The Neumann gap of a polyomino of 18 squares

· · · · · A ·
· B C D E F ·
· G H I J K L
M N O P Q · ·
· R · · · · ·

With ∂ψ/∂n = 0 on the boundary of these 18 unit squares, the continuum −∇² has λ₁ = 0. Bound λ₂. Refine the bounds with high-order elements.

Bounds are rounded outwards (lower ones down, upper ones up). Widths come from the printed bounds.

Let m be the mean of ψ on a square. Over adjacent pairs, Σ(m − m′)² ≤ ∫|∇ψ|², and the variance within the squares is at most ∫|∇ψ|²/π². Adding the variances between and within them gives 1/λ₂ ≤ 1/a + 1/π², where a is the gap of the squares' graph Laplacian.

Dropping BG, CH, EJ, FK, NO, OP and PQ leaves a tree. Join every pair of squares by its path. By Cauchy–Schwarz, 18/a is at most the largest total length of the paths through one link.

link | smaller side | sizes | each side's summed distances to it | total length
HI | GHMNOR | 6, 12 | 10, 24 | 6×12 + 12×10 + 6×24 = 336
DI | ABCDEF | 6, 12 | 9, 25 | 6×12 + 12×9 + 6×25 = 330
GH | GMNR | 4, 14 | 5, 37 | 4×14 + 14×5 + 4×37 = 274
IJ | JKLQ | 4, 14 | 4, 32 | 4×14 + 14×4 + 4×32 = 240
GN | MNR | 3, 15 | 2, 51 | 3×15 + 15×2 + 3×51 = 228
DE | AEF | 3, 15 | 3, 40 | 3×15 + 15×3 + 3×40 = 210
EF | AF | 2, 16 | 1, 55 | 2×16 + 16×1 + 2×55 = 158
JK | KL | 2, 16 | 1, 47 | 2×16 + 16×1 + 2×47 = 142
CD | BC | 2, 16 | 1, 43 | 2×16 + 16×1 + 2×43 = 134
AF | A | 1, 17 | 0, 71 | 17 + 71 = 88
MN | M | 1, 17 | 0, 67 | 17 + 67 = 84
NR | R | 1, 17 | 0, 67 | 17 + 67 = 84
KL | L | 1, 17 | 0, 63 | 17 + 63 = 80
BC | B | 1, 17 | 0, 59 | 17 + 59 = 76
JQ | Q | 1, 17 | 0, 49 | 17 + 49 = 66
HO | O | 1, 17 | 0, 45 | 17 + 45 = 62
IP | P | 1, 17 | 0, 39 | 17 + 39 = 56

So a ≥ 3/56 and λ₂ ≥ 0.0532. The full Laplacian has the diagonal (1, 2, 3, 3, 3, 3, 3, 4, 4, 4, 3, 1, 1, 4, 3, 3, 2, 1). With 0.211 taken off it, the pivots are 0.789, 1.79, 2.23, 2.34, 2.36, 1.10, 2.06, 2.40, 2.51, 2.48, 0.931, −0.285, 0.789, 1.97, 1.80, 2.37, 2.19, 0.0027. Only L's is negative, so a > 0.211 and λ₂ ≥ 0.206. From above, try a bilinear ψ with these corner values:

  ·   ·   ·   ·   ·  22  22   ·
  · −12  −9  −2   7  18  21   ·
  · −13 −10  −3   6  15  20  23
−22 −18 −13  −5   4  11  20  23
−22 −20 −16  −6   3   6   ·   ·
  · −20 −21   ·   ·   ·   ·   ·

Summed from A to R, ∫|∇ψ|² = (60 + 60 + 300 + 492 + 628 + 124 + 196 + 376 + 510 + 442 + 334 + 54 + 64 + 160 + 514 + 492 + 220 + 76)/6 = 2551/3, ∫ψ² = (15528 + 4386 + 1446 + 390 + 5074 + 12382 + 6658 + 2350 + 264 + 3136 + 9964 + 16668 + 15160 + 10180 + 3856 + 282 + 1402 + 13372)/36 = 61249/18 and ∫ψ = 1/2. Without its mean, ψ gives λ₂ ≤ 0.250. On triangles of diameter h, Crouzeix–Raviart elements with Liu's correction, and conforming linear ones, give these lower and upper bounds:

h | edges | lower | upper | width/upper | time
1 | 120 | 0.221 | 0.250 | 12% | 9 ms
1/2 | 456 | 0.229 | 0.241 | 5.0% | 20 ms
1/4 | 1776 | 0.2325 | 0.2367 | 1.8% | 40 ms
1/8 | 7008 | 0.2337 | 0.2354 | 0.72% | 0.2 s (also bounding λ₃ to λ₆)

The finest mesh also proves λ₃ ≥ ρ = 0.649. For a normalized trial state u of energy Λ < ρ and a field σ with div σ = −Λu and σ·n = 0 on the walls, let η² = ∫|σ − ∇u|². Lehmann–Goerisch gives 1/λ₂ ≤ 1/Λ + ρη²/(Λ²(ρ − Λ)).

degree | triangles | η² | lower | upper Λ | width/upper | time
2 | 72 | 0.0029 | 0.2321 | 0.2366 | 1.9% | 10 ms
3 | 216, graded | 3.91×10⁻⁵ | 0.234503 | 0.2345652 | 0.027% | 30 ms
4 | 360, graded | 1.1×10⁻⁶ | 0.2345359 | 0.2345377 | 0.00077% | 70 ms